The critical coupling of a confined well on the line

(a) A particle on the line is kept in |x| < 1, with ψ = 0 at |x| = 1. It has H = p² − λv, with ħ = 1 and v = 3 − |x|. Enclose the coupling λ₁ above which it has a negative level.
(b) As in (a), with v = 4 − |x|.

Bounds are rounded outwards (lower ones down, upper ones up), and β is rounded up. Gaps and percentages come from the rounded numbers as printed.

(a) The lowest state f is even, so work on 0 < x < 1. The wall sets f(1) = 0. Let G invert f ↦ −f″; here Gxⁿ = (1 − xⁿ⁺²)/((n + 1)(n + 2)). Then 1/λ₁ is the top eigenvalue of the positive Birman–Schwinger operator K = Gv. The trace of K is (Gv)(0) = 3/2 − 1/6 = 4/3, so λ₁ ≥ 3/4 = 0.75.

For f > 0 and g = Kf, −g″ = vf, so Barta's inequality and the Rayleigh quotient of g give inf f/g ≤ λ₁ ≤ ∫vfg/∫vg². Integrals use ∫xⁿ = 1/(n + 1) with the weight.

With f = 1 − x², vf = 3 − x − 3x² + x³ and g = (1/60)h, where h = 68 − 90x² + 10x³ + 15x⁴ − 3x⁵.
  (68 + 68x − 22x² − 12x³ + 3x⁴)(f/g − 15/17) = 330x²/17 + 180x³/17 − 45x⁴/17 = x³(180/17 − 45x/17) + 330x²/17 ≥ 0
  ∫vfh = 204 − 34 − 158 + 47 + 61 − 24 − 32/7 + 3 − 1/3 = 1976/21
  ∫vh² = 13872 − 2312 − 12240 + 4080 + 5812 − 2794 − 5592/7 + 640 − 115/3 − 87/2 + 117/11 − 3/4 = 5716969/924
So λ₁ ≥ 15/17 > 0.88235 and λ₁ ≤ 60·(1976/21)/(5716969/924) < 0.91249.

By the trace, K's other eigenvalues are at most 4/3 − 5716969/5216640 ≤ 0.24 = β. This f has ∫vf² = 3 − 1/2 − 2 + 1/2 + 3/5 − 1/6 = 43/30, and Temple's inequality for K gives λ₁ ≥ (∫vfg − β∫vf²)/(∫vg² − β∫vfg) = (494/315 − 0.24·(43/30))/(5716969/3326400 − 0.24·(494/315)) > 0.91206.

So 0.91206 ≤ λ₁ ≤ 0.91249, a gap of 0.047% of λ₁ itself. Numerically (uncertified) λ₁ ≈ 0.912319. On the same scale the lower bounds 0.75000, 0.88235 and 0.91206 miss it by 18%, 3.3% and 0.028%, and the upper by 0.019%.

(b) The trace of K is (Gv)(0) = 2 − 1/6 = 11/6, so λ₁ ≥ 6/11 > 0.545454.

With f = 1 − x², vf = 4 − x − 4x² + x³ and g = (1/60)h, where h = 93 − 120x² + 10x³ + 20x⁴ − 3x⁵.
  (93 + 93x − 27x² − 17x³ + 3x⁴)(f/g − 20/31) = 540x²/31 + 340x³/31 − 60x⁴/31 = x³(340/31 − 60x/31) + 540x²/31 ≥ 0
  ∫vfh = 372 − 93/2 − 284 + 253/4 + 110 − 32 − 67/7 + 4 − 1/3 = 14855/84
  ∫vh² = 34596 − 8649/2 − 29760 + 7440 + 14124 − 4992 − 15842/7 + 2295/2 + 80/3 − 82 + 156/11 − 3/4 = 14715583/924
So λ₁ ≥ 20/31 > 0.645161 and λ₁ ≤ 60·(14855/84)/(14715583/924) < 0.666253.

By the trace, K's other eigenvalues are at most 11/6 − 14715583/9804300 ≤ 0.34 = β. This f has ∫vf² = 4 − 1/2 − 8/3 + 1/2 + 4/5 − 1/6 = 59/30, and Temple's inequality for K gives λ₁ ≥ (∫vfg − β∫vf²)/(∫vg² − β∫vfg) = (2971/1008 − 0.34·(59/30))/(14715583/3326400 − 0.34·(2971/1008)) > 0.665960.

So 0.665960 ≤ λ₁ ≤ 0.666253, a gap of 0.044% of λ₁ itself. Numerically (uncertified) λ₁ ≈ 0.6661397. On the same scale the lower bounds 0.545454, 0.645161 and 0.665960 miss it by 18%, 3.1% and 0.027%, and the upper by 0.017%.